Raising a lower bound one operator at a time: 6 electrons in 6 orbitals of triplet methylnitrene with its C–H3, C–H4 and C–H5 bonds stretched to 2.30 Å

Triplet methylnitrene (CH₃N, SMILES C[N]), with its C–H3, C–H4 and C–H5 bonds stretched from 1.10 to 2.30 Å. Bond lengths in Å: C–N 1.35. We keep 6 electrons in 6 delocalized ROHF/cc-pVDZ orbitals of the triplet, named by their main parts, and freeze the other 10. Filled in the mean field: 1 = s(C), 2 = π(C–N). Half filled: 3 = [s(H3) − s(H5)] − [s(H4) − s(H5)], 4 = [s(H3) − s(H5)] + [s(H4) − s(H5)]. Empty: 5 = sp(C) − s(H3) − s(H4) − s(H5), 6 = π*(C–N).

Let a_p and b_p remove an up and a down electron from orbital p, and E_pq = a_p†a_q + b_p†b_q. Then H = Σ h_pq E_pq + ½ Σ (pq|rs) (E_pq E_rs − δ_qr E_ps) is defined by these rounded integrals, with h_pq = h_qp and (pq|rs) = (qp|rs) = (rs|pq). Any others are set to zero. That can drop small repulsion integrals, apart from their mean field, which we add to h. With that and the rounding, this H is only a model of the active space. Energies are in millihartree.
h11 = −2199, h22 = −1950, h33 = −1455, h44 = −1452, h55 = −1588, h66 = −1762, h15 = −278, h24 = −47, h26 = −181, h46 = 60
(11|11) = 486, (11|22) = 343, (11|33) = 249, (11|44) = 249, (11|55) = 325, (11|66) = 403, (22|22) = 459, (22|33) = 214, (22|44) = 229, (22|55) = 253, (22|66) = 472, (33|33) = 353, (33|44) = 216, (33|55) = 286, (33|66) = 222, (44|44) = 353, (44|55) = 286, (44|66) = 233, (55|55) = 312, (55|66) = 278, (66|66) = 521
(12|12) = 34, (13|13) = 27, (14|14) = 27, (15|15) = 79, (16|16) = 49, (24|24) = 33, (26|26) = 141, (34|34) = 69, (35|35) = 119, (45|45) = 119, (46|46) = 21, (56|56) = 19
(11|15) = 125, (11|26) = 110, (22|15) = 68, (22|24) = 67, (22|26) = −25, (22|46) = −43, (33|12) = −20, (33|14) = 43, (33|15) = −19, (33|25) = 18, (33|26) = 13, (33|45) = −90, (33|56) = −21, (44|12) = 20, (44|14) = −43, (44|15) = −19, (44|24) = −33, (44|25) = −18, (44|45) = 90, (44|46) = 26, (44|56) = 21, (55|15) = 23, (55|24) = −14, (55|26) = 43, (55|46) = 16, (66|15) = 99, (66|24) = 65, (66|46) = −39
(12|14) = −13, (12|16) = 38, (12|45) = 26, (12|56) = 22, (13|34) = 43, (13|35) = −56, (14|45) = −56, (14|56) = −13, (15|24) = 16, (15|26) = 46, (16|25) = 12, (16|56) = 24, (23|34) = −15, (23|35) = 21, (24|26) = −31, (24|45) = −21, (24|46) = −23, (25|45) = −23, (26|46) = 37, (34|35) = −90, (35|36) = −15, (45|46) = 15, (45|56) = 28

E₀ is the lowest energy of this finite-basis H for N↑ = 4 up and N↓ = 2 down electrons. Write u_p = a_p†a_p and d_p = b_p†b_p for the occupations. ⟨H⟩ is linear in the moments, the expectation values of normal-ordered products, which make up the reduced density matrices (RDMs). As H is real, we can take the state to be real, so that a product and its adjoint have the same moment. Minimizing ⟨H⟩ over all values of the moments that meet a chosen set of necessary conditions is a semidefinite program, and gives a lower bound (the variational 2-RDM method, or bootstrap).

The N-representability conditions that we impose are:
- Sum rules: ⟨(N↑ − 4)X⟩ = ⟨(N↓ − 2)X⟩ = 0, where X is 1, a_p†a_q or b_p†b_q.
- Box bounds: a product of occupations has a moment between 0 and 1, and any other moment is within ±0.5.
- ⟨A†A⟩ ≥ 0 for each single operator A that is a product of one or two creators or annihilators.
- The square O†O has ⟨O†O⟩ ≥ 0 for every real combination O of the operators in a chosen basis, so that their moment matrix ⟨A†B⟩ is positive semidefinite. It has a block for each way of changing N↑ and N↓: a†a (with b†b and 1), a†b, b†a, aa, ba, bb, a†a†, a†b†, b†b†, a, b, a† and b†. Complete blocks give the P (pair), Q (hole pair) and G (particle–hole) conditions.

This H is small enough to diagonalize, so we do that first. To make a trial state, we take the main kets of the exact lowest state, and optimize and round their amplitudes. This trial state, which we don't normalize, gives an upper bound. In its kets, pq creates the singlet pair a_p†b_q† + a_q†b_p†, pp creates a_p†b_p†, and a lone p creates a_p†.
ψ = 50|11 22 3 4⟩ − 25|11 22 3 5⟩ − 24|11 44 2 3⟩ + 24|11 55 2 3⟩ + 20|11 24 3 5⟩ + 14|14 22 3 5⟩ + 11|11 44 3 5⟩ + 10|11 35 2 4⟩ + 9|11 46 2 3⟩ − 9|11 66 3 4⟩ − 8|11 44 3 6⟩ − 8|22 55 3 4⟩ − 7|11 46 3 5⟩ + 7|11 55 3 6⟩ − 7|15 44 2 3⟩ − 6|22 44 1 3⟩ + 5|12 56 3 4⟩ + 5|24 55 1 3⟩ − 4|11 26 3 4⟩ + 4|11 26 3 5⟩ − 4|11 55 3 4⟩ − 4|22 35 1 4⟩ − 3|11 22 3 6⟩ − 3|11 66 2 3⟩ − 3|14 66 3 5⟩ − 2|11 35 2 6⟩ + 2|11 35 4 6⟩ + 2|11 66 3 5⟩ + 2|12 45 3 6⟩ − 2|15 44 3 6⟩ + 2|15 66 2 3⟩ + 2|22 44 3 6⟩ + 2|22 46 3 5⟩ − 2|22 66 3 4⟩ + 2|22 66 3 5⟩ − 2|24 66 3 5⟩ + 2|26 55 1 3⟩ − 2|34 55 1 2⟩ + 2|44 55 1 3⟩ + 2|44 66 2 3⟩ − 2|46 55 1 3⟩ + 2|55 66 3 4⟩ + |11 45 2 3⟩ − |12 44 3 6⟩ − |14 36 2 5⟩ + |15 22 3 6⟩ − |24 66 1 3⟩ − |46 55 2 3⟩
Its energy is U ≈ −7144.509. The orbitals hold 1.85, 1.47, 1.00, 0.94, 0.62 and 0.12 electrons. By the gap we mean U minus the lower bound, and by a gain or loss a rise or fall of the lower bound. We also solve with complete blocks beforehand, and use that bound and E₀ to judge our progress and decide when to stop.

We start from 109 operators, and add 36 by a quick search that, after each solve, takes the candidate with the highest estimated gain per operator. That gives this basis:
Complete blocks: a, b, a†, b†
Block a†a: 1, u1, a1†a2, a1†a5, u2, a2†a4, a2†a6, u3, a3†a4, a4†a3, u4, a4†a6, a5†a1, u5, a6†a2, u6, d1, b1†b2, b1†b5, d2, b2†b4, b2†b6, d3, b3†b4, b4†b3, d4, b4†b6, b5†b1, d5, b6†b2, d6
Block a†b: all but a1†b2, a1†b6, a2†b1, a2†b5, a3†b1, a3†b2, a3†b6, a4†b1, a4†b5, a5†b2, a5†b3, a5†b4, a5†b6, a6†b1, a6†b3, a6†b4 and a6†b5
Block b†a: b1†a1, b1†a5, b2†a2, b2†a6, b3†a3, b3†a4, b4†a3, b4†a4, b4†a6, b5†a1, b5†a5, b6†a2, b6†a6
Block aa: a5a1, a6a2, a4a3
Block ba: all but b2a1, b3a1, b4a1, b6a1, b1a2, b5a2 and b1a6
Block bb: b5b1, b4b2, b6b2, b4b3, b6b4
Block a†a†: a1†a5†, a2†a4†, a2†a6†, a3†a4†, a4†a6†
Block a†b†: a1†b1†, a1†b5†, a2†b2†, a2†b6†, a3†b3†, a3†b4†, a4†b2†, a4†b3†, a4†b4†, a5†b1†, a5†b5†, a6†b2†, a6†b6†
Block b†b†: b1†b5†, b2†b6†, b3†b4†
The bound is then −7376.9.

At each step we look for single operators or small groups that would rule out the current minimizer, and shortlist them, mainly by cheap estimates that use ψ. We try each candidate by solving again, and keep the one that raises the bound most per operator. Those that we show or work through are picked afterwards: the winner, and a sample that favours large gains and violations. Choices are made before rounding, and ties or very near ties are broken arbitrarily. Gains, losses and computed bounds follow from the rounded gaps, so a very small gain or loss shows as zero. Moments, matrix entries, weights and other diagnostics are each rounded from unrounded values, so they can disagree in the last digits, or show as zero when small. Numbers are computed in floating point unless they are called proved. Proved bounds are rounded outwards, and the windows between them come from the printed numbers. By the minimizer we mean the optimal moments, taken near their analytic centre if they aren't unique.

The dual solution is a certificate: it writes ⟨H⟩ as the bound plus nonnegative terms, such as weighted squares. A term's slack is its value in ψ, so the slacks add up to the gap and show where the bound, or ψ, falls short. In a tight certificate, an operator's square can therefore have a large weight only if the operator nearly annihilates ψ. A certificate's split into squares isn't unique, so squares that we quote in different places can come from different splits. If a square averages to −v at the minimizer, forcing it up to zero should raise the bound by about kv²/2, where k is its stiffness. A new operator often gains more than that, since it allows other squares too. One extra solve gives the stiffness of every square: 1/k = gᵀ(∇²Φ)⁻¹g, where g is the gradient of that average with respect to the independent moments, and Φ = −μ Σ log det is the interior-point solver's barrier, summed over the blocks and scalar inequalities, at the central path's point with μ = gap/200.

Step 1. The gap is 232.4. We try 31 candidates, and show 7.
Terms with most slack, taking at most one from each block: the square of d1 + 0.89 b1†b5 + 0.52 u1 − 0.85 + … with weight 68 has 22; 42(0.5 − ⟨a2†b5†b4a4⟩) has 19.
The off-diagonal moments that lower the minimizer's energy most, relative to ψ, are ⟨a1†a5⟩ = 0.01 (−0.09 in ψ; coefficient −556 in ⟨H⟩, counting every term with this moment), ⟨u1b1†b5⟩ = −0.10 (0.11 in ψ; coefficient 250 in ⟨H⟩), ⟨u4b1†b4⟩ = 0.27 (−0.05 in ψ; coefficient −86 in ⟨H⟩) and ⟨u2b1†b5⟩ = −0.09 (0.10 in ψ; coefficient 136 in ⟨H⟩).
add | lowest eigenvector of the enlarged matrix | eigenvalue −v | eigenvector's square in ψ | k | kv²/2 | gain
a4†a5 | 0.6 a4†a5 − 0.6 a4†a6 + 0.3 b1†b2 − 0.1 b1†b5 + … | −0.37 | 0.17 | 55 | 3.8 | 3.5
a5†a2 | 0.6 a5†a2 − 0.5 u3 + 0.5 u4 + 0.2 a1†a2 + … | −0.48 | 0.28 | 56 | 6.5 | 6.0
a5†a6 | 0.7 a5†a6 − 0.4 u3 + 0.4 u4 + 0.2 a1†a2 + … | −0.67 | 0.043 | 130 | 29 | 17.6
b4†b5 | 0.7 b4†b5 − 0.5 b4†b6 − 0.5 a2†a4 + 0.2 a1†a2 + … | −0.66 | 0.062 | 110 | 24 | 25.8
b5a2 | 0.7 b5a2 − 0.6 b4a4 + 0.3 b1a4 − 0.2 b4a2 + … | −0.42 | 0.11 | 130 | 11 | 20.9
b5b4 | 0.7 b5b4 + 0.5 b6b4 − 0.5 b4b2 − 0.03 b5b1 + … | −0.67 | 0.003 | 79 | 18 | 8.7
a2†b4† | 0.7 a2†b4† − 0.6 a1†b1† + 0.2 a1†b5† − 0.1 a2†b6† + … | −0.32 | 0.076 | 330 | 17 | 11.2
We keep b4†b5.

Step 2. The gap is 206.6. We try 31 candidates, and show 9.
Slack in each block or other part of the certificate, leaving out any that rounds to zero: box bounds 29, single operators 1, a†a 62, a†b 31, b†a 5, ba 64, bb 1, a†a† 1, a†b† 12, b 1.
(a) The minimizer has ⟨u4a2†a5⟩ = −0.5 (−0.10 in ψ; coefficient 6 in ⟨H⟩), ⟨u2⟩ = 0.82, ⟨u4⟩ = 0.68, ⟨u5⟩ = 0.65, ⟨u2u4⟩ = 0.52, ⟨u4u5⟩ = 0.35 and ⟨a2†a5⟩ = 0.00. For O = a2†a4† − a4†a5†,
⟨O†O⟩ = [1 − ⟨u2⟩ − ⟨u4⟩ + ⟨u2u4⟩] + [1 − ⟨u4⟩ − ⟨u5⟩ + ⟨u4u5⟩] − 2[⟨a2†a5⟩ − ⟨u4a2†a5⟩] = 0.02 + 0.02 − 1.00 = −0.96, against 0.01 in ψ.
Adding a4†a5† would give the enlarged matrix the lowest eigenvalue −0.63, whose eigenvector's square has stiffness 47, which suggests a gain of 9.3. It gains 4.2.
(b) The minimizer has ⟨a1†b1†b4a2⟩ = 0.38 (−0.01 in ψ; coefficient −26 in ⟨H⟩), ⟨u4b1†b4⟩ = 0.25 (−0.05 in ψ; coefficient −86 in ⟨H⟩), ⟨u4a1†a2⟩ = −0.24 (−0.05 in ψ; coefficient 40 in ⟨H⟩), ⟨d1⟩ = 0.73, ⟨u1u2⟩ = 0.57 and ⟨d1d4⟩ = 0.31. For O = a1†a2 − 0.8 b4†b1 + 0.5 u4,
⟨O†O⟩ = [⟨u2⟩ − ⟨u1u2⟩] + 0.64[⟨d1⟩ − ⟨d1d4⟩] + 0.25⟨u4⟩ − 1.6⟨a1†b1†b4a2⟩ + ⟨u4a1†a2⟩ − 0.8⟨u4b1†b4⟩ = 0.25 + 0.27 + 0.17 − 0.61 − 0.24 − 0.20 = −0.36, against 0.69 in ψ.
Adding b4†b1 would give eigenvalue −0.40 and stiffness 120, so we expect 10. It gains 9.2.
(c) The minimizer has ⟨u4a5†a6⟩ = −0.5 (−0.01 in ψ; coefficient 12 in ⟨H⟩), ⟨u3a5†a6⟩ = 0.5 (0.04 in ψ; coefficient −12 in ⟨H⟩), ⟨u5u6⟩ = 0.24 (0.03 in ψ), ⟨u3⟩ = 0.82, ⟨u6⟩ = 0.27 and ⟨u3u4⟩ = 0.50. For O = a5†a6 − 0.6 u3 + 0.6 u4,
⟨O†O⟩ = [⟨u6⟩ − ⟨u5u6⟩] + 0.36⟨u3⟩ + 0.36⟨u4⟩ − 1.2⟨u3a5†a6⟩ + 1.2⟨u4a5†a6⟩ − 0.72⟨u3u4⟩ = 0.03 + 0.30 + 0.24 − 0.60 − 0.60 − 0.36 = −0.99, against 0.11 in ψ.
Adding a5†a6 would give eigenvalue −0.68 and stiffness 110, so we expect 25. It gains 17.2.
Gains from other candidates: a4†a5 → 5.9; b5†b2 → 7.1; a2†b1 → 11.9; a4†b1 → 1.6; b4a1 → 13.2; a2†b4† → 9.4.
We keep a5†a6.

Step 3. The gap is 189.4. We try 30 candidates, and show 10.
The minimizer has ⟨d3b5†b6⟩ = 0.5 (0.00 in ψ; coefficient −12 in ⟨H⟩), ⟨d3b2†b5⟩ = 0.5 (0.00 in ψ; coefficient −6 in ⟨H⟩), ⟨d3⟩ = 0.15, ⟨d5⟩ = 0.16, ⟨d6⟩ = 0.10, ⟨d2d5⟩ = 0.03, ⟨d5d6⟩ = 0.04 and ⟨d5b2†b6⟩ = 0.01. For O = d3 − 0.6 b2†b5 − 0.6 b5†b6 − 0.6 b6†b5,
⟨O†O⟩ = ⟨d3⟩ + 0.36[⟨d5⟩ − ⟨d2d5⟩] + 0.36[⟨d6⟩ − ⟨d5d6⟩] + 0.36[⟨d5⟩ − ⟨d5d6⟩] − 1.2⟨d3b2†b5⟩ − 2.4⟨d3b5†b6⟩ − 0.72⟨d5b2†b6⟩ = 0.26 (diagonal) − 1.81 (cross terms) = −1.55, against 0.13 in ψ.
Adding b2†b5, b5†b6 and b6†b5 would give eigenvalue −1.0 and stiffness 32, so we expect 16. They gain 16.8, and separately they gain 6.7, 9.8 and 8.0.
Other candidates:
add | eigenvector | −v | in ψ | k | kv²/2 | gain
a2†a5 | 0.7 a2†a5 − 0.5 u3 + 0.5 u4 + 0.2 a1†a2 + … | −0.56 | 0.082 | 57 | 8.9 | 6.9
b1†b6 | 0.7 b1†b6 + 0.4 a1†a2 + 0.3 u4 − 0.3 u3 + … | −0.26 | 0.074 | 85 | 2.9 | 4.7
b2†b5 | 0.7 b2†b5 − 0.5 d3 + 0.4 d4 − 0.2 u3 + … | −0.59 | 0.069 | 50 | 8.7 | 6.7
b4†b1 | 0.6 b4†b1 − 0.5 a1†a2 + 0.3 u3 − 0.3 u4 + … | −0.44 | 0.25 | 150 | 15 | 11.6
b5†b6 | 0.7 b5†b6 − 0.5 d3 − 0.2 u3 + 0.2 u2 + … | −0.59 | 0.073 | 58 | 10 | 9.8
a2†b1 | 0.7 a2†b1 + 0.5 a1†b4 + 0.4 a4†b4 − 0.3 a3†b3 + … | −0.49 | 0.066 | 180 | 22 | 13.0
b4a1 | 0.5 b4a1 − 0.4 b4a5 + 0.3 b3a3 + 0.3 b5a5 + … | −0.14 | 0.088 | 390 | 3.8 | 13.2
a2†b4† | 0.7 a1†b1† − 0.7 a2†b4† + 0.2 a2†b6† − 0.1 a4†b2† + … | −0.32 | 0.061 | 250 | 13 | 9.3
a6†b4† | 0.7 a5†b1† − 0.4 a6†b4† + 0.3 a4†b4† + 0.3 a4†b2† + … | −0.084 | 0.15 | 670 | 2.4 | 3.9
We keep b4a1.

Step 4. The gap is 176.2. We try 29 candidates, and show 14.
(a) The minimizer has ⟨d3b2†b5⟩ = 0.5 (0.00 in ψ; coefficient −6 in ⟨H⟩), ⟨d3⟩ = 0.17, ⟨d5⟩ = 0.17 and ⟨d2d5⟩ = 0.01. For O = b2†b5 − d3,
⟨O†O⟩ = [⟨d5⟩ − ⟨d2d5⟩] + ⟨d3⟩ − 2⟨d3b2†b5⟩ = 0.16 + 0.17 − 1.00 = −0.67, against 0.14 in ψ.
Adding b2†b5 would give eigenvalue −0.60 and stiffness 48, so we expect 8.6. It gains 6.3.
(b) The minimizer has ⟨u4a2†a5⟩ = −0.5 (−0.10 in ψ; coefficient 6 in ⟨H⟩), ⟨u2⟩ = 0.81, ⟨u4⟩ = 0.74, ⟨u5⟩ = 0.60, ⟨u2u4⟩ = 0.58, ⟨u4u5⟩ = 0.38 and ⟨a2†a5⟩ = 0.01. For O = a2†a4† − a4†a5†,
⟨O†O⟩ = [1 − ⟨u2⟩ − ⟨u4⟩ + ⟨u2u4⟩] + [1 − ⟨u4⟩ − ⟨u5⟩ + ⟨u4u5⟩] − 2[⟨a2†a5⟩ − ⟨u4a2†a5⟩] = 0.03 + 0.04 − 1.02 = −0.95, against 0.01 in ψ.
Adding a4†a5† would give eigenvalue −0.49 and stiffness 87, so we expect 10. It gains 5.9.
(c) The minimizer has ⟨a1†b1†b4a2⟩ = 0.38 (−0.01 in ψ; coefficient −26 in ⟨H⟩), ⟨d1⟩ = 0.78, ⟨d4⟩ = 0.40, ⟨u1d4⟩ = 0.35 and ⟨u2d1⟩ = 0.66. For O = a1†b4 + 0.9 a2†b1,
⟨O†O⟩ = [⟨d4⟩ − ⟨u1d4⟩] + 0.81[⟨d1⟩ − ⟨u2d1⟩] − 1.8⟨a1†b1†b4a2⟩ = 0.05 + 0.10 − 0.68 = −0.53, against 0.13 in ψ.
Adding a2†b1 would give eigenvalue −0.49 and stiffness 140, so we expect 17. It gains 12.4.
Gains from other candidates: a1†a4 → 4.9; b1†b4 → 10.6; b2†b5, b5†b2 and b5†b6 → 17.2; b3†b5 and b3†b6 → 6.5; b4†b1 → 10.4; b5†b6 → 9.6; b3a1 → 10.6; b3b2, b5b3 and b6b3 → 9.8; b5b3 and b6b3 → 6.1; a2†b4† → 7.1; a3†b1† → 0.9.
We keep a2†b1, which moves an electron from s(C) to π(C–N) and flips its spin.

Step 5. The gap is 163.8. We try 30 candidates, and show 8.
Terms with most slack: the square of d1 + 0.75 b1†b5 + 0.74 u1 − 1.36 + … with weight 65 has 17; the square of b4a4 + 0.92 b4a5 + 0.71 b5a4 − 0.71 b1a4 + … with weight 29 has 15.
(a) The minimizer has ⟨d3b5†b6⟩ = 0.5 (0.00 in ψ; coefficient −12 in ⟨H⟩), ⟨d3⟩ = 0.15, ⟨d6⟩ = 0.11 and ⟨d5d6⟩ = 0.04. For O = b5†b6 − 0.9 d3,
⟨O†O⟩ = [⟨d6⟩ − ⟨d5d6⟩] + 0.81⟨d3⟩ − 1.8⟨d3b5†b6⟩ = 0.07 + 0.12 − 0.90 = −0.71, against 0.059 in ψ.
Adding b5†b6 would give eigenvalue −0.61 and stiffness 63, so we expect 12. It gains 10.0.
(b) The minimizer has ⟨a4†b1†b4a6⟩ = −0.24 (0.02 in ψ; coefficient 0 in ⟨H⟩) and ⟨u4b1†b4⟩ = 0.27 (−0.05 in ψ; coefficient −86 in ⟨H⟩). For A = a4†a6, B = b4†b1, C = u3 and D = u4,
⟨A†A⟩ = ⟨u6⟩ − ⟨u4u6⟩ = 0.13
⟨A†B⟩ = ⟨a4†b1†b4a6⟩ = −0.24, ⟨B†B⟩ = ⟨d1⟩ − ⟨d1d4⟩ = 0.50
⟨A†C⟩ = ⟨u3a4†a6⟩ = −0.16, ⟨B†C⟩ = ⟨u3b1†b4⟩ = −0.20, ⟨C†C⟩ = ⟨u3⟩ = 0.85
⟨A†D⟩ = ⟨a4†a6⟩ = −0.15, ⟨B†D⟩ = ⟨u4b1†b4⟩ = 0.27, ⟨C†D⟩ = ⟨u3u4⟩ = 0.61, ⟨D†D⟩ = ⟨u4⟩ = 0.75
So O = A + 0.9B + 0.8C − 0.6D has ⟨O†O⟩ = −0.32, against 0.73 in ψ.
Adding b4†b1 would give eigenvalue −0.23 and stiffness 110, so we expect 2.9. It gains 4.0.
(c) The minimizer has ⟨d5⟩ = 0.18. For O = d3 − b6†b5,
⟨O†O⟩ = ⟨d3⟩ + [⟨d5⟩ − ⟨d5d6⟩] − 2⟨d3b5†b6⟩ = 0.15 + 0.14 − 1.00 = −0.71, against 0.16 in ψ.
Adding b6†b5 would give eigenvalue −0.57 and stiffness 60, so we expect 10. It gains 8.2.
Gains from other candidates: a2†a5 → 7.0; b5†b4 → 4.1; a1†b2 → 4.2; b3a1 → 8.5; b5b3 and b6b3 → 6.0.
We keep b5†b6.

Step 6. The gap is 153.8. We try 29 candidates, and show 9.
Slack by part: box bounds 12, single operators 1, a†a 51, a†b 24, b†a 4, ba 50, bb 1, a†a† 1, a†b† 10.
Off the diagonal, the energy is lowered most by ⟨u1b1†b5⟩ = −0.03 (0.11 in ψ; coefficient 250 in ⟨H⟩), ⟨u4b1†b4⟩ = 0.30 (−0.05 in ψ; coefficient −86 in ⟨H⟩), ⟨a1†a5⟩ = −0.05 (−0.09 in ψ; coefficient −556 in ⟨H⟩) and ⟨u2b1†b5⟩ = −0.06 (0.10 in ψ; coefficient 136 in ⟨H⟩).
add | eigenvector | −v | in ψ | k | kv²/2 | gain
a2†a5 | 0.7 a2†a5 − 0.5 u3 + 0.4 u4 − 0.2 b2†b4 + … | −0.59 | 0.087 | 59 | 10 | 6.5
b1†b4 | 0.7 b1†b4 − 0.4 u4 + 0.4 u3 − 0.3 a1†a2 + … | −0.39 | 0.060 | 65 | 4.9 | 7.3
b1†b6 | 0.7 b1†b6 − 0.4 u3 + 0.3 a1†a2 + 0.3 u4 + … | −0.30 | 0.054 | 76 | 3.4 | 9.1
b2†b5 | 0.7 b2†b5 − 0.5 d3 + 0.4 d4 + 0.1 b1†b2 + … | −0.56 | 0.085 | 63 | 10 | 6.0
b6†b5 | 0.4 b6†b5 − 0.4 a4†a6 + 0.3 b4†b5 − 0.2 u2 + … | −0.039 | 0.094 | 85 | 0.1 | 0.3
a5†b3 | 0.7 a5†b3 + 0.5 a1†b3 + 0.4 a2†b3 − 0.3 a4†b3 + … | −0.10 | <0.001 | 280 | 1.4 | 3.2
b5b4 | 0.7 b5b4 − 0.7 b4b2 − 0.1 b5b1 − 0.04 b6b4 + … | −0.46 | 0.005 | 94 | 10 | 6.2
a4†a5† | 0.7 a2†a4† − 0.7 a4†a5† + 0.04 a4†a6† + … | −0.48 | 0.004 | 93 | 11 | 5.7
b2†b4†, b4†b5† | 0.8 b2†b4† − 0.6 b4†b5† + 0.2 b1†b5† − 0.1 b2†b6† | −0.16 | 0.43 | 46 | 0.6 | 0.0
We keep b1†b6, which moves an electron from π*(C–N) to s(C). Since b1†b6 takes an electron from the nearly empty π*(C–N), it nearly annihilates ψ, and its square averages to only 0.011 there. The new certificate has b1†b6 in the square of b1†b6 + 0.62 a1†a2 + 0.51 a5†a6 − 0.73 + …, with weight 42, and its cross terms with b1†b6 supply 43 of the coefficient 48 of ⟨a5†b6†b1a6⟩ in ⟨H⟩.

Step 7. The gap is 144.7. We try 30 candidates, and show 10.
add | eigenvector | −v | in ψ | k | kv²/2 | gain
a2†a5 | 0.7 a2†a5 − 0.5 u3 + 0.4 u4 − 0.2 b2†b4 + … | −0.58 | 0.089 | 62 | 10 | 6.2
a5†a4 | 0.6 a5†a4 − 0.6 a2†a4 − 0.2 d2 + 0.2 a5†a6 + … | −0.46 | 0.11 | 69 | 7.3 | 8.4
b2†b5 | 0.7 b2†b5 − 0.5 d3 + 0.4 d4 + 0.1 b1†b2 + … | −0.56 | 0.095 | 63 | 10 | 6.1
b4†b1 | 0.5 b4†b1 + 0.4 a4†a6 − 0.4 a5†a6 − 0.3 u4 + … | −0.22 | 0.23 | 87 | 2.1 | 3.5
b4†b2 | 0.6 b4†b5 − 0.6 b4†b2 − 0.3 b1†b5 − 0.2 a2†a4 + … | −0.38 | 0.27 | 58 | 4.2 | 7.1
a5†b3 | 0.7 a5†b3 + 0.5 a1†b3 − 0.4 a4†b3 + 0.4 a2†b3 + … | −0.12 | <0.001 | 270 | 1.9 | 3.5
b3a1 | 0.6 b3a1 − 0.5 b3a5 + 0.4 b3a4 − 0.4 b5a3 + … | −0.10 | 0.028 | 460 | 2.3 | 8.3
b5b4 | 0.7 b5b4 − 0.7 b4b2 − 0.1 b5b1 + … | −0.48 | 0.005 | 100 | 12 | 6.3
a4†a5† | 0.7 a2†a4† − 0.7 a4†a5† + 0.04 a4†a6† + 0.04 a2†a6† + … | −0.47 | 0.004 | 96 | 11 | 5.6
a1†b4† | 0.7 a1†b4† − 0.7 a4†b2† + 0.2 a6†b2† + 0.1 a1†b1† + … | −0.18 | 0.044 | 120 | 1.9 | 1.3
We keep a5†a4.

Step 8. The gap is 136.3. We try 30 candidates, and show 8.
(a) The minimizer has ⟨d5a2†a5⟩ = 0.5 (0.01 in ψ; coefficient 0 in ⟨H⟩), ⟨u5⟩ = 0.61, ⟨d5⟩ = 0.17 and ⟨u2u5⟩ = 0.42. For O = a2†a5 − d5,
⟨O†O⟩ = [⟨u5⟩ − ⟨u2u5⟩] + ⟨d5⟩ − 2⟨d5a2†a5⟩ = 0.19 + 0.17 − 1.00 = −0.64, against 0.25 in ψ.
Adding a2†a5 would give eigenvalue −0.56 and stiffness 18, so we expect 2.8. It gains 3.4.
(b) The minimizer has ⟨a3†b1†b3a4⟩ = −0.19 (0.01 in ψ; coefficient 86 in ⟨H⟩), ⟨d3a1†a4⟩ = −0.076 (0.00 in ψ; coefficient 86 in ⟨H⟩), ⟨a1†b3†b5a3⟩ = 0.062 (0.00 in ψ; coefficient −112 in ⟨H⟩), ⟨u1d3⟩ = 0.13, ⟨u3d1⟩ = 0.66, ⟨u3d5⟩ = 0.12, ⟨u4d3⟩ = 0.089, ⟨u3b1†b5⟩ = −0.01, ⟨a1†b3†b1a3⟩ = −0.05 and ⟨a3†b5†b3a4⟩ = 0.051. For O = b3a4 + 0.7 b3a1 − 0.5 b5a3 + 0.3 b1a3,
⟨O†O⟩ = ⟨u4d3⟩ + 0.49⟨u1d3⟩ + 0.25⟨u3d5⟩ + 0.09⟨u3d1⟩ + 1.4⟨d3a1†a4⟩ − ⟨a3†b5†b3a4⟩ + 0.6⟨a3†b1†b3a4⟩ − 0.7⟨a1†b3†b5a3⟩ + 0.42⟨a1†b3†b1a3⟩ − 0.3⟨u3b1†b5⟩ = 0.242 (diagonal) − 0.333 (cross terms) = −0.091, against 0.075 in ψ.
Adding b3a1 would give eigenvalue −0.10 and stiffness 390, so we expect 2.0. It gains 9.1.
(c) The minimizer has ⟨d3b2†b5⟩ = 0.5 (0.00 in ψ; coefficient −6 in ⟨H⟩), ⟨d3⟩ = 0.19 and ⟨d2d5⟩ = 0.06. For O = b2†b5 − 0.9 d3,
⟨O†O⟩ = [⟨d5⟩ − ⟨d2d5⟩] + 0.81⟨d3⟩ − 1.8⟨d3b2†b5⟩ = 0.11 + 0.15 − 0.90 = −0.64, against 0.14 in ψ.
Adding b2†b5 would give eigenvalue −0.56 and stiffness 67, so we expect 11. It gains 6.3.
Gains from other candidates: a2†a3 and a5†a3 → 2.7; a4†a5 → 3.1; b1†b4 → 6.8; b5†b4 → 7.4; a1†b2 → 4.7.
We keep b3a1.

Step 9. The gap is 127.2. We try 30 candidates, and show 10.
(a) The minimizer has ⟨u4b1†b4⟩ = 0.25 (−0.05 in ψ; coefficient −86 in ⟨H⟩), ⟨u3b1†b4⟩ = −0.33 (−0.13 in ψ; coefficient 86 in ⟨H⟩), ⟨d1d4⟩ = 0.35 (0.20 in ψ), ⟨u3⟩ = 0.90, ⟨u4⟩ = 0.73, ⟨d4⟩ = 0.40 and ⟨u3u4⟩ = 0.63. For O = b1†b4 + 0.6 u3 − 0.6 u4,
⟨O†O⟩ = [⟨d4⟩ − ⟨d1d4⟩] + 0.36⟨u3⟩ + 0.36⟨u4⟩ + 1.2⟨u3b1†b4⟩ − 1.2⟨u4b1†b4⟩ − 0.72⟨u3u4⟩ = 0.05 + 0.32 + 0.26 − 0.40 − 0.30 − 0.45 = −0.52, against 0.083 in ψ.
Adding b1†b4 would give eigenvalue −0.49 and stiffness 32, so we expect 3.8. It gains 7.5.
(b) The minimizer has ⟨d3b2†b5⟩ = 0.5 (0.00 in ψ; coefficient −6 in ⟨H⟩), ⟨d3⟩ = 0.10, ⟨d5⟩ = 0.16 and ⟨d2d5⟩ = 0.06. For O = b2†b5 − d3,
⟨O†O⟩ = [⟨d5⟩ − ⟨d2d5⟩] + ⟨d3⟩ − 2⟨d3b2†b5⟩ = 0.10 + 0.10 − 1.00 = −0.80, against 0.14 in ψ.
Adding b2†b5 would give eigenvalue −0.57 and stiffness 73, so we expect 12. It gains 6.7.
Gains from other candidates: a2†a5 → 3.6; b4†b2 → 7.0; b5†b4 → 7.1; a1†b2 → 6.9; b1†a4, b1†a6 and b2†a1 → 2.4; b5b4 → 6.0; a1†b4† → 2.8; a4†b1† → 0.9.
We keep b1†b4. The new certificate has b1†b4 in the square of b1†b4 − 0.84 a1†a2 − 0.67 u4 + 1.02 + …, with weight 20, and its cross terms with b1†b4 supply −27 of the coefficient −86 of ⟨u4b1†b4⟩ in ⟨H⟩.

Step 10. The gap is 119.7. We try 29 candidates, and show 11.
Terms with most slack: the square of b4a4 + 0.95 b5a4 + 0.88 b4a5 + 0.6 b6a6 + … with weight 29 has 12; the square of b2†b4 − 0.92 u1 − 0.83 d1 + 0.84 + … with weight 18 has 12; the square of a1†b1 − 0.79 a6†b6 + 0.38 a1†b5 − 0.29 a6†b2 + … with weight 55 has 7.
(a) The minimizer has ⟨d3b2†b5⟩ = 0.5 (0.00 in ψ; coefficient −6 in ⟨H⟩), ⟨d3⟩ = 0.16, ⟨d5⟩ = 0.15 and ⟨d2d5⟩ = 0.04. For O = b2†b5 − 0.9 d3,
⟨O†O⟩ = [⟨d5⟩ − ⟨d2d5⟩] + 0.81⟨d3⟩ − 1.8⟨d3b2†b5⟩ = 0.11 + 0.13 − 0.90 = −0.66, against 0.14 in ψ.
Adding b2†b5 would give eigenvalue −0.57 and stiffness 73, so we expect 12. It gains 5.7.
(b) The minimizer has ⟨d4b2†b5⟩ = −0.48 (−0.02 in ψ; coefficient 6 in ⟨H⟩), ⟨b2†b5⟩ = 0.00 (−0.17 in ψ; coefficient 0 in ⟨H⟩), ⟨d2⟩ = 0.46, ⟨d2d4⟩ = 0.04 and ⟨d4d5⟩ = 0.02. For O = b4†b5 − 0.7 b4†b2,
⟨O†O⟩ = [⟨d5⟩ − ⟨d4d5⟩] + 0.49[⟨d2⟩ − ⟨d2d4⟩] − 1.4[⟨b2†b5⟩ − ⟨d4b2†b5⟩] = 0.13 + 0.21 − 0.67 = −0.33, against 0.62 in ψ.
Adding b4†b2 would give eigenvalue −0.34 and stiffness 55, so we expect 3.2. It gains 6.6.
Gains from other candidates: a2†a5 → 3.5; b4†b1 → 2.8; b5†b4 → 7.4; a1†b2 → 6.9; a5†b3 → 2.0; b5b4 → 5.5; a4†a5† → 2.3; a1†b4† → 2.8; b1†b4†, b2†b4† and b4†b5† → 0.0.
We keep b5†b4.

Step 11. The gap is 112.3. We try 30 candidates, and show 9.
Slack by part: a†a 45, a†b 13, b†a 3, ba 39, a†a† 1, a†b† 8, a† 3.
Off the diagonal, the energy is lowered most by ⟨u1b1†b5⟩ = −0.02 (0.11 in ψ; coefficient 250 in ⟨H⟩), ⟨a1†a5⟩ = −0.05 (−0.09 in ψ; coefficient −556 in ⟨H⟩), ⟨a3†b1†b3a4⟩ = −0.25 (0.01 in ψ; coefficient 86 in ⟨H⟩) and ⟨a3†b4†b3a5⟩ = 0.15 (0.04 in ψ; coefficient −180 in ⟨H⟩).
add | eigenvector | −v | in ψ | k | kv²/2 | gain
a1†a4 | 0.7 a1†a4 − 0.4 b2†b4 − 0.3 d1 + 0.2 d6 + … | −0.38 | 0.078 | 21 | 1.5 | 4.9
a2†a5 | 0.7 a2†a5 − 0.4 d5 − 0.3 u3 − 0.2 b2†b4 + … | −0.55 | 0.14 | 18 | 2.7 | 3.8
a5†a2 | 0.6 a5†a2 − 0.5 d5 − 0.4 u3 + 0.2 d2 + … | −0.45 | 0.32 | 19 | 1.9 | 4.1
a1†b2 | 0.7 a1†b2 + 0.5 a4†b4 − 0.4 a3†b3 − 0.2 a4†b2 + … | −0.39 | 0.024 | 46 | 3.5 | 7.4
a2†b5 | 0.7 a2†b5 + 0.7 a5†b5 − 0.2 a3†b3 − 0.07 a1†b1 + … | −0.45 | 0.014 | 23 | 2.3 | 3.9
a4†b1 | 0.6 a4†b1 − 0.5 a3†b3 + 0.4 a1†b1 − 0.3 a5†b1 + … | −0.32 | 0.052 | 41 | 2.1 | 5.8
a5†b3 | 0.7 a5†b3 − 0.5 a4†b3 + 0.4 a2†b3 − 0.3 a3†b5 + … | −0.10 | <0.001 | 330 | 1.7 | 2.7
a5†b4 | 0.6 a5†b4 + 0.5 a3†b3 + 0.4 a2†b2 + 0.2 a5†b5 + … | −0.21 | 0.017 | 170 | 3.7 | 4.9
a1†b4† | 0.7 a1†b4† − 0.6 a4†b2† + 0.2 a1†b5† − 0.2 a5†b1† + … | −0.23 | 0.045 | 180 | 4.8 | 2.9
We keep a1†b2, which moves an electron from π(C–N) to s(C) and flips its spin.

Step 12. The gap is 104.9. We try 30 candidates, and show 10.
add | eigenvector | −v | in ψ | k | kv²/2 | gain
a2†a5 | 0.7 a2†a5 − 0.4 d5 − 0.4 u3 − 0.3 b2†b4 + … | −0.55 | 0.14 | 19 | 2.9 | 4.4
a5†a2 | 0.6 a5†a2 − 0.5 d5 − 0.4 u3 + 0.2 d2 + … | −0.43 | 0.31 | 19 | 1.8 | 3.9
b1†b3 | 0.8 b1†b3 + 0.5 a3†a4 + 0.4 a4†a3 + 0.08 b3†b4 + … | −0.19 | 0.065 | 150 | 2.7 | 2.7
a2†b5 | 0.7 a2†b5 + 0.7 a5†b5 − 0.2 a3†b3 + 0.09 a4†b2 + … | −0.43 | 0.013 | 23 | 2.1 | 3.9
a4†b1 | 0.6 a4†b1 + 0.5 a1†b1 − 0.5 a3†b3 − 0.3 a5†b1 + … | −0.31 | 0.056 | 36 | 1.7 | 5.4
a5†b4 | 0.6 a5†b4 + 0.4 a2†b2 + 0.4 a3†b3 − 0.2 a4†b4 + … | −0.24 | 0.015 | 160 | 4.6 | 5.4
a4†a5† | 0.7 a4†a5† − 0.6 a2†a4† − 0.4 a1†a5† − 0.03 a2†a6† + … | −0.26 | 0.003 | 70 | 2.4 | 2.0
a5†b2† | 0.7 a5†b2† + 0.6 a2†b2† − 0.3 a4†b2† − 0.2 a5†b1† + … | −0.28 | 0.014 | 56 | 2.2 | 3.0
b1†b2†, b2†b4†, b4†b5† | 0.8 b1†b2† − 0.4 b4†b5† + 0.3 b1†b5† + 0.3 b2†b4† + … | −0.070 | 0.10 | 110 | 0.3 | 0.1
b1†b2†, b2†b5†, b4†b5† | 0.9 b1†b2† − 0.4 b4†b5† + 0.3 b1†b5† − 0.1 b2†b6† + … | −0.046 | 0.057 | 180 | 0.2 | 0.2
We keep a4†b1. To see why a4†b1 and a5†b1 go together, note that a4†b1|11 22 3 5⟩ = −a5†b1|11 22 3 4⟩. These kets have amplitudes −25 and 50 in ψ, so they cancel in a4†b1 − 0.5 a5†b1. Its square averages to 0.10 in ψ, against 0.28 for a4†b1 alone. The new certificate has a4†b1 in the square of a3†b3 − 0.44 a4†b1 − 0.39 a1†b4 + 0.31 a5†b1 + …, with weight 31, and its cross terms with a4†b1 supply 27 of the coefficient 86 of ⟨a3†b1†b3a4⟩ in ⟨H⟩.

Step 13. The gap is 99.5. We try 29 candidates, and show 9.
add | eigenvector | −v | in ψ | k | kv²/2 | gain
a2†a5 | 0.7 a2†a5 − 0.4 d5 − 0.3 u3 − 0.3 b2†b4 + … | −0.57 | 0.14 | 19 | 3.1 | 4.3
a4†a5 | 0.5 a4†a5 + 0.4 a2†a6 + 0.4 b1†b2 + 0.3 d4 + … | −0.15 | 0.054 | 120 | 1.4 | 4.1
b4†b2 | 0.6 b1†b5 + 0.5 b4†b2 − 0.3 b4†b5 + 0.2 a2†a4 + … | −0.19 | 0.086 | 160 | 2.9 | 4.5
b5†b2 | 0.5 b1†b4 − 0.5 b5†b2 + 0.4 d3 − 0.2 d4 + … | −0.19 | 0.10 | 100 | 1.8 | 3.2
a2†b5 | 0.7 a2†b5 + 0.6 a5†b5 − 0.2 a4†b1 − 0.1 a3†b3 + … | −0.46 | 0.011 | 23 | 2.4 | 3.6
a5†b4 | 0.7 a5†b4 + 0.4 a2†b2 + 0.4 a3†b3 − 0.3 a4†b4 + … | −0.26 | 0.011 | 170 | 5.7 | 6.5
b5a2 | 0.7 b5a5 − 0.7 b5a2 + 0.2 b4a4 + 0.09 b6a2 + … | −0.41 | 0.086 | 22 | 1.8 | 4.9
b5b4 | 0.7 b5b4 − 0.6 b4b2 + 0.3 b6b2 − 0.2 b5b1 + … | −0.15 | 0.007 | 130 | 1.5 | 1.1
a5†b2† | 0.7 a2†b2† + 0.7 a5†b2† − 0.1 a4†b2† − 0.1 a5†b1† + … | −0.28 | 0.019 | 51 | 2.0 | 2.4
We keep a5†b4.

Step 14. The gap is 93.0. We try 30 candidates, and show 12.
(a) The minimizer has ⟨d5a2†a5⟩ = 0.5 (0.01 in ψ; coefficient 0 in ⟨H⟩), ⟨d5⟩ = 0.14, ⟨u2d5⟩ = 0.14 and ⟨u5d5⟩ = 0.09. For O = a2†b5 + 0.9 a5†b5,
⟨O†O⟩ = [⟨d5⟩ − ⟨u2d5⟩] + 0.81[⟨d5⟩ − ⟨u5d5⟩] − 1.8⟨d5a2†a5⟩ = 0.00 + 0.04 − 0.90 = −0.86, against 0.029 in ψ.
Adding a2†b5 would give eigenvalue −0.52 and stiffness 23, so we expect 3.1. It gains 3.4.
(b) The minimizer has ⟨a2†a5⟩ = 0.27 (−0.08 in ψ; coefficient 0 in ⟨H⟩), ⟨u2⟩ = 0.77, ⟨u5⟩ = 0.61, ⟨d1⟩ = 0.81, ⟨u2d1⟩ = 0.65, ⟨u5d1⟩ = 0.52 and ⟨d1a2†a5⟩ = 0.05. For O = a2†b1† + 0.9 a5†b1†,
⟨O†O⟩ = [1 − ⟨u2⟩ − ⟨d1⟩ + ⟨u2d1⟩] + 0.81[1 − ⟨u5⟩ − ⟨d1⟩ + ⟨u5d1⟩] + 1.8[⟨d1a2†a5⟩ − ⟨a2†a5⟩] = 0.07 + 0.08 − 0.40 = −0.25, against 0.033 in ψ.
Adding a2†b1† would give eigenvalue −0.17 and stiffness 88, so we expect 1.3. It gains 1.5.
(c) The minimizer has ⟨a4†b6†b1a5⟩ = −0.09 (0.00 in ψ; coefficient 0 in ⟨H⟩) and ⟨u4u5⟩ = 0.32 (0.17 in ψ). For A = b1†b6, B = a1†a2, C = a4†a5 and D = b2†b6,
⟨A†A⟩ = ⟨d6⟩ − ⟨d1d6⟩ = 0.047
⟨A†B⟩ = ⟨a1†b6†b1a2⟩ = −0.049, ⟨B†B⟩ = ⟨u2⟩ − ⟨u1u2⟩ = 0.12
⟨A†C⟩ = ⟨a4†b6†b1a5⟩ = −0.093, ⟨B†C⟩ = ⟨a1†a5†a4a2⟩ = −0.024, ⟨C†C⟩ = ⟨u5⟩ − ⟨u4u5⟩ = 0.29
⟨A†D⟩ = −⟨d6b1†b2⟩ = −0.003, ⟨B†D⟩ = ⟨a1†b6†b2a2⟩ = −0.005, ⟨C†D⟩ = ⟨a4†b6†b2a5⟩ = −0.081, ⟨D†D⟩ = ⟨d6⟩ − ⟨d2d6⟩ = 0.07
So O = A + 0.5B + 0.5C + 0.5D has ⟨O†O⟩ = −0.033, against 0.091 in ψ.
Adding a4†a5 would give eigenvalue −0.11 and stiffness 150, so we expect 0.9. It gains 4.2.
Gains from other candidates: a2†a3 and a5†a3 → 1.7; a2†a5 → 3.6; a5†a2 → 3.5; b1†b3 → 0.6; b4†b2 → 4.1; a1†b6 → 3.5; a6†b1 → 2.4; b5a2 → 2.6; a4†a5† → 2.1.
We keep a4†a5.
A wider check afterwards shows that we missed a1†a6, which would have gained 5.4.

Step 15. The gap is 88.8. We try 30 candidates, and show 13.
(a) The minimizer has ⟨u3a2†a5⟩ = 0.5 (−0.08 in ψ; coefficient −6 in ⟨H⟩), ⟨u3⟩ = 0.85, ⟨d3⟩ = 0.18, ⟨u2u3⟩ = 0.64, ⟨u3u5⟩ = 0.46, ⟨d2d3⟩ = 0, ⟨a2†b3†b2a3⟩ = 0.03 and ⟨a3†b2†b3a5⟩ = −0.24. For O = a2†a3 + a5†a3 + 0.5 b2†b3,
⟨O†O⟩ = [⟨u3⟩ − ⟨u2u3⟩] + [⟨u3⟩ − ⟨u3u5⟩] + 0.25[⟨d3⟩ − ⟨d2d3⟩] − 2⟨u3a2†a5⟩ + ⟨a2†b3†b2a3⟩ + ⟨a3†b2†b3a5⟩ = 0.21 + 0.39 + 0.05 − 1.00 + 0.03 − 0.24 = −0.56, against 0.74 in ψ.
Adding a2†a3, a5†a3 and b2†b3 would give eigenvalue −0.32 and stiffness 45, so we expect 2.3. They gain 2.5, though none of them helps alone.
(b) The minimizer has ⟨d5a2†a5⟩ = 0.47 (0.01 in ψ; coefficient 0 in ⟨H⟩), ⟨u5⟩ = 0.61, ⟨d5⟩ = 0.14 and ⟨u2u5⟩ = 0.44. For O = a2†a5 − d5,
⟨O†O⟩ = [⟨u5⟩ − ⟨u2u5⟩] + ⟨d5⟩ − 2⟨d5a2†a5⟩ = 0.17 + 0.14 − 0.94 = −0.63, against 0.25 in ψ.
Adding a2†a5 would give eigenvalue −0.53 and stiffness 18, so we expect 2.5. It gains 3.5.
(c) The minimizer has ⟨d6a1†a6⟩ = −0.21 (−0.01 in ψ; coefficient 0 in ⟨H⟩), ⟨u6⟩ = 0.16, ⟨d6⟩ = 0.08 and ⟨u1u6⟩ = 0.13. For O = a1†a6 + 0.9 d6,
⟨O†O⟩ = [⟨u6⟩ − ⟨u1u6⟩] + 0.81⟨d6⟩ + 1.8⟨d6a1†a6⟩ = 0.03 + 0.06 − 0.38 = −0.29, against 0.036 in ψ.
Adding a1†a6 would give eigenvalue −0.31 and stiffness 11, so we expect 0.5. It gains 5.7.
Gains from other candidates: a4†a2 → 5.2; a5†a2 → 3.6; a5†a3 and b1†b3 → 1.9; b2†b5 → 1.7; b4†b2 → 2.9; a2†b5 → 3.6; a5†b3 → 1.1; b5a2 → 2.4; a4†a5† → 2.6; a2†b4† → 1.5.
We keep a1†a6, which moves an electron from π*(C–N) to s(C). Since a1†a6 takes an electron from the nearly empty π*(C–N), it nearly annihilates ψ, and its square averages to only 0.010 there. The new certificate has a1†a6 in the square of b1†b2 + 0.78 a1†a6 + 0.46 a5†a6 − 0.9 + …, with weight 35, and its cross terms with a1†a6 supply 55 of the coefficient 76 of ⟨a1†b2†b1a6⟩ in ⟨H⟩.

In tables, O combines the new operators, and perhaps some already in the basis, so that its square has a negative average at the minimizer.

Steps 16 to 29, showing only what we keep:
step | gap | add | O | ⟨O†O⟩ | in ψ | gain
16 | 83.1 | a4†a2 | a4†a2 + b1†b5 − 0.6 a4†a5 | −0.21 | 0.44 | 4.9
17 | 78.2 | b4†b2 | b1†b5 + 0.4 b4†b2 + 0.2 a6†a2 | −0.065 | 0.091 | 4.1
18 | 74.1 | a6†a4 | b1†b4 + b1†b5 − 0.6 b2†b4 + 0.4 a6†a4 − 0.2 u4 + 0.2 a6†a2 | −0.039 | 0.17 | 3.1
19 | 71.0 | a1†b6 | a1†b6 + 0.7 a3†b3 − 0.5 a2†b1 | −0.15 | 0.063 | 3.2
20 | 67.8 | a5†b2 | a3†b3 − 0.7 a5†b2 + 0.3 a5†b1 | −0.16 | 0.13 | 3.6
21 | 64.2 | b2†b1 | a1†a6 + 0.4 b1†b2 + 0.3 b2†b1 + 0.2 a4†a5 + 0.2 b5†b4 | −0.013 | 0.049 | 3.1
22 | 61.1 | b4†b1 | a5†a6 − 0.9 a4†a6 − 0.7 a1†a6 − 0.3 b4†b1 + 0.2 b4†b2 + 0.1 a5†a4 | −0.014 | 0.072 | 2.4
23 | 58.7 | b1†b3 | b1†b3 + 0.6 a3†a4 | −0.13 | 0.010 | 2.3
24 | 56.4 | a5†a3 | b1†b3 − 0.4 a5†a3 | −0.042 | 0.065 | 2.7
25 | 53.7 | a2†b5 | a2†b5 + 0.9 a5†b5 | −0.49 | 0.029 | 2.1
26 | 51.6 | a4†b5 | a4†b5 + 0.5 a4†b2 + 0.3 a5†b2 | −0.075 | 0.0093 | 2.7
27 | 48.9 | a6†b1 | a1†b6 + a2†b5 − 0.8 a3†b3 − 0.4 a6†b1 | −0.10 | 0.11 | 1.8
28 | 47.1 | b5†b2 | a1†a6 − 0.4 b1†b4 + 0.3 b1†b2 + 0.3 b5†b2 + 0.2 b2†b1 | −0.029 | 0.044 | 1.7
29 | 45.4 | b6†b1 | a1†a6 + 0.3 b1†b2 + 0.2 b2†b1 + 0.1 b5†b2 + 0.1 b6†b1 | −0.0088 | 0.017 | 1.6

With 29 operators added, the bound is −7188.3 and the gap is 43.8. We stop here to keep the program small.

To judge what completing one block would gain, we can add up kv²/2 over the negative eigenvectors that it would have at the last minimizer:
block | lowest eigenvalue | Σ kv²/2 | gain
a†a | −0.082 | 2.0 | 15.5
a†b | −0.066 | 1.4 | 5.1
b†a | −0.0034 | <0.1 | 0.0
aa | 0.012 | 0 | 0.0
ba | −0.057 | 0.1 | 4.0
bb | −0.050 | 0.7 | 1.4
a†a† | −0.074 | 0.8 | 2.5
a†b† | −0.070 | 2.3 | 12.3
b†b† | 0.023 | 0 | 0.0
Completing every block, which gives all of P, Q and G, would leave a gap of 19.69. Adding the T1 and T2 conditions as well, ⟨O†O + OO†⟩ ≥ 0 for every cubic O, would leave 5.40.

To see which of the first 18 choices still matter, we take each out of the final basis in turn:
operators | gain when added | loss if removed now
b4†b5 | 25.8 | 3.4
a5†a6 | 17.2 | 20.9
b4a1 | 13.2 | 7.4
a2†b1 | 12.4 | 6.2
b5†b6 | 10.0 | 10.1
b1†b6 | 9.1 | 7.8
a5†a4 | 8.4 | 8.0
b3a1 | 9.1 | 7.6
b1†b4 | 7.5 | 8.8
b5†b4 | 7.4 | 4.8
a1†b2 | 7.4 | 8.3
a4†b1 | 5.4 | 1.9
a5†b4 | 6.5 | 5.7
a4†a5 | 4.2 | 4.9
a1†a6 | 5.7 | 12.3
a4†a2 | 4.9 | 4.0
b4†b2 | 4.1 | 2.5
a6†a4 | 3.1 | 2.6

Call an orbital full if it holds over 1.5 electrons in ψ, empty if under 0.5, and otherwise half-full. This is what the bound loses when a whole class of operators is taken out of the basis, leaving aside the constant and any linear operators:
takes electrons from | puts them into | operators | loss
full | full | 4 | 25.0
half-full | full | 11 | 306
empty | full | 3 | 23.7
half-full | half-full | 42 | 717
empty | half-full | 10 | 261
full | half-full | 8 | 44.0
half-full | empty | 5 | 25.3
empty | empty | 4 | 1.4
full | empty | 2 | 3.4
full, half-full | – | 8 | 53.3
empty, half-full | – | 11 | 80.2
half-full, half-full | – | 18 | 295
full, full | – | 1 | 4.0
empty, empty | – | 1 | 25.4
– | full, half-full | 4 | 13.7
– | half-full, half-full | 10 | 18.8
– | empty, half-full | 5 | 5.3
– | full, full | 1 | 7.1
– | empty, empty | 1 | 1.9

The sum-of-squares certificate for the conditions that we chose, rounded to rational numbers and verified in exact arithmetic, proves E₀ ≥ −7188.4. These are some of its main squares:
weight | operator | slack
155 | b3a3 + 0.57 b5a5 − 0.57 b4a5 − 0.51 b5a4 + … | 1.1
154 | u6 + 0.65 u1 + 0.65 u2 − 2.11 + … | 3.5
109 | b4a4 + 0.73 b5a5 + 0.64 b4a5 + 0.56 b5a4 + … | 2.1
106 | b3a5 + b5a3 − 0.74 b3a4 − 0.63 b4a3 + … | 1.3
90 | a2†a6 + 0.85 b2†b6 + 0.54 d1 − 0.41 u2 + … | 3.9
55 | u4 + 0.66 a1†a2 + 0.63 d4 − 1.48 + … | 3.5
Note that u2|11 22 3 4⟩ = d1|11 22 3 4⟩. So this ket of ψ is annihilated by u2 − d1. Its square averages to 0.20 in ψ, against 0.85 for u2 alone.

With the trial state, we have proved −7188.4 ≤ E₀ ≤ −7144.5, a window of 43.9. Our earlier diagonalization gave E₀ ≈ −7149.5, so the lower bound is off by 38.9 and the upper by 5.0.